Temple's bound with a proved gap for acepentalene in the Hubbard model

The molecule is C₁₀H₆, with the SMILES C1=CC2=C3C1=CC=C3C=C2. Its 10 carbons, numbered in that order, have one π orbital each, and the 12 bonds are 1–2–…–10, 1–5, 3–10 and 4–8. The Hamiltonian is H = −t Σ hᵢⱼ + U Σ nᵢ↑nᵢ↓, where hᵢⱼ = Σσ (c†ᵢσ cⱼσ + h.c.) hops along a bond. Here t = 1 and U = 0.5, so energies are in units of t.

With 10 π electrons and total spin 1, this finite lattice model has 29,700 multiplets, with energies E₀ ≤ E₁ ≤ …. We bound E₀ from both sides, using only products of the Hamiltonian with vectors.

Bounds are rounded outwards: lower ones (including Temple's ρ) down, and upper ones (the mean energies) up. Differences and percentages come from the printed numbers.

Temple's inequality says that a state with mean energy m and variance σ² gives E₀ ≥ m − σ²/(ρ − m), provided that m < ρ ≤ E₁. It follows from ⟨(H − E₀)(H − ρ)⟩ ≥ 0. A Ritz value for E₁ is an upper bound, so it can't serve as ρ. But the repulsion is positive, so no level Eⱼ falls as U grows, and at U = 0 all are known. The Hückel levels are −2.5141, −1.5321 (twice), −0.5720, −0.3473 (twice), 1, 1.8794 (twice) and 2.0861. Listing their occupations from the lowest up, the free triplets begin:

level | occupations | energy
E₀ | 222211 | −12.9952
E₁–E₂ | 222121, 222112 | −12.7705
E₃–E₆ | 221221, 212221, 221212, … | −11.8104
E₇–E₈ | 2222101, 2222011 | −11.6479

The free E₁ gives ρ = −12.771, but at U = 0.5 the best trial state has m = −11.825866, which is above it. So start from E₇ ≥ −11.648 and raise U in steps, with the start and the steps planned from the numerical low spectrum up to the final U. Eⱼ ≥ x means that at most j levels lie below x, so finding i of them in a window under x leaves at most j − i below the window, there and at all larger U. Residuals verify each value to 10⁻⁴ (0.3 s in all, without the planning).

U | known | eigenvalues found below that | conclusion
0.05 | E₇ ≥ −11.648 | −11.6904, −11.6904, −11.6904, −11.6904 | E₃ ≥ −11.691
0.45 | E₃ ≥ −11.691 | −11.7243, −11.7243 | E₁ ≥ −11.725

So ρ = −11.725 is valid at U = 0.5, whereas such a chain from E₃ is estimated to end near −11.84. The trial states are Lanczos vectors grown from the free ground triplet, which has Σ⟨nᵢ↑nᵢ↓⟩ = 6×0.2196 + 3×0.2289 + 0.4058 = 2.4101, and so m ≈ −12.9952 + 0.5×2.4101. The tridiagonal matrix begins with −11.79, −6.12, −5.65, −3.22, −1.73 on its diagonal and 0.43, 1.79, 2.61, 4.05 beside it. Lehmann's bound is Temple's for the vector of the same Krylov space that makes it highest. Widths are shares of the 0.0357 that m gains in all.

Lanczos steps | m ≥ E₀ | σ² | ρ − m | Temple | width | Lehmann | width
0 | −11.7902 | 0.181 | 0.0652 | −14.57 | 7787% | −14.57 | 7787%
1 | −11.8220 | 0.0178 | 0.0970 | −12.01 | 527% | −11.99 | 471%
2 | −11.825 | 0.00383 | 0.100 | −11.864 | 109% | −11.856 | 87%
3 | −11.8256 | 0.00115 | 0.1006 | −11.838 | 35% | −11.8340 | 24%
4 | −11.8258 | 0.000247 | 0.1008 | −11.8283 | 7.0% | −11.8278 | 5.6%
6 | −11.8258623 | 0.000025 | 0.1008623 | −11.82612 | 0.72% | −11.82604 | 0.50%
8 | −11.825866 | 0.0000069 | 0.100866 | −11.825935 | 0.19% | −11.825901 | 0.098%

Taking E₀ ≈ −11.825866, after one step the upper bound is off by 0.0039 and Temple's by 0.18. The inequality allows the admixed states to sit at ρ, 0.101 above E₀, while their typical excitation energy σ²/(m − E₀) is 0.0178/0.0039 ≈ 4.6. The numerical E₁ ≈ −11.612 in place of ρ would narrow Temple's last bracket by a factor of 2.12. Temple's last bound is −11.825935, and Lehmann's best gives −11.825901 ≤ E₀ ≤ −11.825866. This triplet is nondegenerate, with the next at least 0.100866 higher.